A sum of squares for the transverse-field Ising model on a graph of five sites and eight bonds

Each site has a spin ½ with Pauli matrices X, Y, Z, and a string is a product of these. Enclose the lowest eigenvalue E₀ of
  (a) H = −Z₁Z₂ − Z₁Z₃ − 4Z₂Z₃ − 4Z₂Z₄ − 4Z₂Z₅ − 4Z₃Z₄ − 4Z₃Z₅ − 2Z₄Z₅ − 5X₁ − X₂ − X₃ − 5X₄ − 5X₅
  (b) H = −3Z₁Z₂ − 3Z₁Z₃ − 3Z₂Z₃ − Z₂Z₄ − Z₂Z₅ − Z₃Z₄ − Z₃Z₅ − Z₄Z₅ − X₁ − 2X₂ − 2X₃ − 5X₄ − 5X₅

Bounds are rounded outwards (lower ones down, upper ones up). Unless stated otherwise, percentages come from the rounded numbers as printed.

(a) Giving each term its own lowest eigenvalue, E₀ ≥ −41. The aim is to write the energy as a constant plus squares A†A, whose means cannot be negative. H is unchanged by the site permutations (2 3) and (4 5). Average the ground state over the group that these generate, and write ≃ between operators that then have equal means. Then H ≃ −2Z₁Z₂ − 4Z₂Z₃ − 16Z₂Z₄ − 2Z₄Z₅ − 5X₁ − 2X₂ − 10X₄. In A†A, two strings with real coefficients leave a cross term only if they commute, and a relative factor i reverses that. Take
  A₁ = 6 − 6Z₂Z₃ + iY₂Z₃
    A₁†A₁ = 73 − 72Z₂Z₃ − 12X₂
  A₂ = 7Z₂Z₅ − 10X₅ − iZ₂Y₃ − 12iZ₂Y₅
    A₂†A₂ = 294 − 168X₅ − 240Z₂Z₅ + 24Y₃Y₅ ≃ 294 − 168X₄ − 240Z₂Z₄ + 24Y₂Y₄
  A₃ = 6 − 2Z₁Z₃ − 5X₁
    A₃² = 65 − 24Z₁Z₃ − 60X₁ ≃ 65 − 24Z₁Z₂ − 60X₁
  A₄ = 6Z₃ − 8Z₄ + Z₅ − iY₃ + 3iY₄
    A₄†A₄ = 111 − 96Z₃Z₄ + 12Z₃Z₅ − 12X₃ − 16Z₄Z₅ − 48X₄ − 6Y₃Y₄ ≃ 111 − 84Z₂Z₄ − 12X₂ − 16Z₄Z₅ − 48X₄ − 6Y₂Y₄
Let W = 2A₁†A₁ + A₂†A₂ + 3A₃² + 4A₄†A₄, and compare it with the energy term by term:
operator | coefficient in W | in 36H
Z₁Z₂ | 3·(−24) = −72 | −72
Z₂Z₃ | 2·(−72) = −144 | −144
Z₂Z₄ | −240 + 4·(−84) = −576 | −576
Z₄Z₅ | 4·(−16) = −64 | −72
X₁ | 3·(−60) = −180 | −180
X₂ | 2·(−12) + 4·(−12) = −72 | −72
X₄ | −168 + 4·(−48) = −360 | −360
Y₂Y₄ | 24 + 4·(−6) = 0 | 0
1 | 2·73 + 294 + 3·65 + 4·111 = 1079 | 0
So 36H ≃ W − 1079 − 8Z₄Z₅. As ⟨W⟩ ≥ 0 and no string's mean exceeds 1 in size, E₀ ≥ (−1079 − 8)/36 = −1087/36 ≥ −30.1945.

For an upper bound, take these blocks side by side (unnormalized, with Z = 1 on ↑):
  2|↑⟩ + 3|↓⟩ on site 1, with ⟨X₁⟩ = 12/13, ⟨Z₁⟩ = −5/13
  |↓↑⟩ + 4|↓↓⟩ on sites 2 and 4, with ⟨X₂⟩ = 0, ⟨Z₂⟩ = −1, ⟨X₄⟩ = 8/17, ⟨Z₄⟩ = −15/17, ⟨Z₂Z₄⟩ = 15/17
  |↓↑⟩ + 4|↓↓⟩ on sites 3 and 5, with ⟨X₃⟩ = 0, ⟨Z₃⟩ = −1, ⟨X₅⟩ = 8/17, ⟨Z₅⟩ = −15/17, ⟨Z₃Z₅⟩ = 15/17
A term's mean is the product of its parts' means in the blocks. This gives ⟨H⟩ = −(−5/13)·(−1) − (−5/13)·(−1) − 4·(−1)·(−1) − 4·(15/17) − 4·(−1)·(−15/17) − 4·(−1)·(−15/17) − 4·(15/17) − 2·(−15/17)·(−15/17) − 5·(12/13) − 5·(8/17) − 5·(8/17) ≤ −29.7652.

Hence −30.1945 ≤ E₀ ≤ −29.7652, a gap of 1.4% of the trial energy's depth below the spectrum's mean (at 0). Numerically (uncertified) E₀ ≈ −29.8974, so the lower bound has 69% of the slack. Of the unrounded lower bound's slack in the ground state, in shares rounded to add up, the squares in turn hold 8%, 31%, 12%, 33%, and the leftover terms 16%.

(b) Term by term, E₀ ≥ −29. Average as before. Then H ≃ −6Z₁Z₂ − 3Z₂Z₃ − 4Z₂Z₄ − Z₄Z₅ − X₁ − 4X₂ − 10X₄. Take
  A₁ = 3X₂ + iY₁Z₂ − 6iZ₁Y₃ + 6iZ₂Y₃
    A₁†A₁ = 82 + 6Y₁Y₂ + 36Y₂Y₃ + 12Y₁Y₃ − 72Z₁Z₂ ≃ 82 + 18Y₁Y₂ + 36Y₂Y₃ − 72Z₁Z₂
  A₂ = 4Z₁ + 2Z₂ − 7Z₃ − iY₁ − iY₂ + 2iY₃
    A₂†A₂ = 75 + 16Z₁Z₂ − 56Z₁Z₃ − 8X₁ − 28Z₂Z₃ − 4X₂ − 28X₃ + 2Y₁Y₂ − 4Y₁Y₃ − 4Y₂Y₃ ≃ 75 − 40Z₁Z₂ − 8X₁ − 28Z₂Z₃ − 32X₂ − 2Y₁Y₂ − 4Y₂Y₃
  A₃ = 2Z₂ + 2Z₃ − 10Z₄ + Z₅ + 9iY₄
    A₃†A₃ = 190 + 8Z₂Z₃ − 40Z₂Z₄ + 4Z₂Z₅ − 40Z₃Z₄ + 4Z₃Z₅ − 20Z₄Z₅ − 180X₄ ≃ 190 + 8Z₂Z₃ − 72Z₂Z₄ − 20Z₄Z₅ − 180X₄
Let W = A₁†A₁ + 9A₂†A₂ + 4A₃†A₃:
operator | in W | in 72H
Z₁Z₂ | −72 + 9·(−40) = −432 | −432
Z₂Z₃ | 9·(−28) + 4·8 = −220 | −216
Z₂Z₄ | 4·(−72) = −288 | −288
Z₄Z₅ | 4·(−20) = −80 | −72
X₁ | 9·(−8) = −72 | −72
X₂ | 9·(−32) = −288 | −288
X₄ | 4·(−180) = −720 | −720
Y₁Y₂ | 18 + 9·(−2) = 0 | 0
Y₂Y₃ | 36 + 9·(−4) = 0 | 0
1 | 82 + 9·75 + 4·190 = 1517 | 0
So 72H ≃ W − 1517 + 4Z₂Z₃ + 8Z₄Z₅. Thus E₀ ≥ (−1517 − 4 − 8)/72 = −1529/72 ≥ −21.2362.

For an upper bound, take these blocks side by side:
  |↑↓↓⟩ + |↓↑↓⟩ + |↓↓↑⟩ + 7|↓↓↓⟩ on sites 1, 2 and 3, with ⟨X₁⟩ = ⟨X₂⟩ = ⟨X₃⟩ = 7/26, ⟨Z₂⟩ = ⟨Z₃⟩ = −25/26, ⟨Z₁Z₂⟩ = ⟨Z₁Z₃⟩ = ⟨Z₂Z₃⟩ = 12/13
  2|↑↑⟩ + 3|↑↓⟩ + 3|↓↑⟩ + 5|↓↓⟩ on sites 4 and 5, with ⟨X₄⟩ = ⟨X₅⟩ = 42/47, ⟨Z₄⟩ = ⟨Z₅⟩ = −21/47, ⟨Z₄Z₅⟩ = 11/47
This gives ⟨H⟩ = −3·(12/13) − 3·(12/13) − 3·(12/13) − (−25/26)·(−21/47) − (−25/26)·(−21/47) − (−25/26)·(−21/47) − (−25/26)·(−21/47) − 11/47 − 7/26 − 2·(7/26) − 2·(7/26) − 5·(42/47) − 5·(42/47) = −1931/94 ≤ −20.5425.

Hence −21.2362 ≤ E₀ ≤ −20.5425, a gap of 3.4% of the trial energy's depth below the spectrum's mean (at 0). Numerically E₀ ≈ −20.7678, so the lower bound has 68% of the slack. The squares hold 18%, 25%, 5%, and the leftover terms 52%.